Ground state of a quantum graph with one independent loop and seven Dirichlet ends

The wires are AB, AC, BF, CD, CE, CF, EG, GH, AO, BO, EO, FO, GO, HO, HO of length 1. On each, the Hamiltonian is −d²/dx². At an end marked O, ψ = 0. At the vertices A to H, ψ is continuous and its outgoing slopes add up to zero. Bound the lowest level λ₁.

Bounds are rounded outwards (lower ones down, upper ones up), and the tabulated energies are rounded up. Gaps come from the printed bounds.

The total length is 15, and cutting CD would isolate a part from O, so rearrangement onto an interval with one free end gives λ₁ ≥ π²/900 ≥ 0.0109.

The torsion function w solves −w″ = 1. Its vertex values, named after the vertices, obey Σ(own − neighbour's)/ℓ = Σℓ/2, summed over a vertex's wires, of lengths ℓ:

6A − 2B − 2C = 3
−2A + 6B − 2F = 3
−A + 4C − D − E − F = 2
−2C + 2D = 1
−2C + 6E − 2G = 3
−2B − 2C + 6F = 3
−2E + 6G − 2H = 3
−2G + 6H = 3

So (A, B, C, D, E, F, G, H) = (1083, 981, 1491, 1750, 1012, 1083, 768, 515)/518.

wire | ℓ | w, with x from the first end | maximum | ∫w | ∫w²
AB | 1 | 1083/518 + 157x/518 − x²/2 | 2.137 at x = 157/518 | 2.076 | 4.3128
AC | 1 | 1083/518 + 667x/518 − x²/2 | 2.878 at C | 2.568 | 6.6471
BF | 1 | 981/518 + 361x/518 − x²/2 | 2.137 at x = 361/518 | 2.076 | 4.3128
CD | 1 | 213/74 + x − x²/2 | 125/37 at D | 3.212 | 10.3373
CE | 1 | 213/74 − 110x/259 − x²/2 | 2.878 at C | 2.499 | 6.3194
CF | 1 | 213/74 − 149x/518 − x²/2 | 2.878 at C | 2.568 | 6.6471
EG | 1 | 506/259 + 15x/518 − x²/2 | 1.954 at x = 15/518 | 1.801 | 3.2652
GH | 1 | 384/259 + 3x/259 − x²/2 | 1.483 at x = 3/259 | 1.322 | 1.7683
AO | 1 | 1083/518 − 412x/259 − x²/2 | 2.091 at A | 1.129 | 1.6396
BO | 1 | 981/518 − 361x/259 − x²/2 | 1.894 at B | 1.030 | 1.3617
EO | 1 | 506/259 − 753x/518 − x²/2 | 1.954 at E | 1.060 | 1.4434
FO | 1 | 1083/518 − 412x/259 − x²/2 | 2.091 at F | 1.129 | 1.6396
GO | 1 | 384/259 − 509x/518 − x²/2 | 1.483 at G | 0.825 | 0.8646
HO | 1 | 515/518 − 128x/259 − x²/2 | 0.9942 at H | 0.580 | 0.4207
HO | 1 | 515/518 − 128x/259 − x²/2 | 0.9942 at H | 0.580 | 0.4207

For a positive function, the least value of −w″/w is a lower bound (Barta), so λ₁ ≥ 1/max w ≥ 0.2960. As a trial state, w gives λ₁ ≤ ∫w/∫w² ≈ 24.455/51.400, at most 0.4758.

Grounding one more vertex (ψ = 0 there) gives a lowest level of at most λ₂. The new torsion function peaks at 2.330 for A, 112/41 for B, 1.112 for C, 1.740 for D, 37/15 for E, 2.330 for F, 59/19 for G and 3.308 for H. With C grounded it has A = 6/7, B = 15/14, D = 1/2, E = 6/7, F = 6/7, G = 15/14, H = 6/7 and peaks on AB, on BF, on EG and on GH, so Barta gives λ₂ ≥ 0.899.

With more digits, the energy of w is 24.4546/51.4004 ≈ 0.47577, and its variance is 15/51.4004 − 0.47577² ≈ 0.0655. Temple's bound is 0.47577 − 0.0655/(0.899 − 0.47577), so λ₁ ≥ 0.3210, above Barta's 0.2960. Each further step solves −v″ = w and replaces w by v. The table gives its energy and variance, and Temple's bound both with λ₂ ≥ 0.899 and with λ₂ ≥ 1.16, which an exact count of levels proves.

step | upper | variance | lower, with 0.899 | with 1.16 | smaller gap/upper | time so far
1 | 0.4758 | 0.0655 | 0.3210 | 0.3800 | 20% | <1 ms
2 | 0.4481 | 0.00282 | 0.4418 | 0.4441 | 0.89% | 2 ms
3 | 0.44537 | 0.000305 | 0.44469 | 0.44494 | 0.097% | 4 ms
4 | 0.4450511 | 3.6×10⁻⁵ | 0.444971 | 0.445000 | 0.011% | 5 ms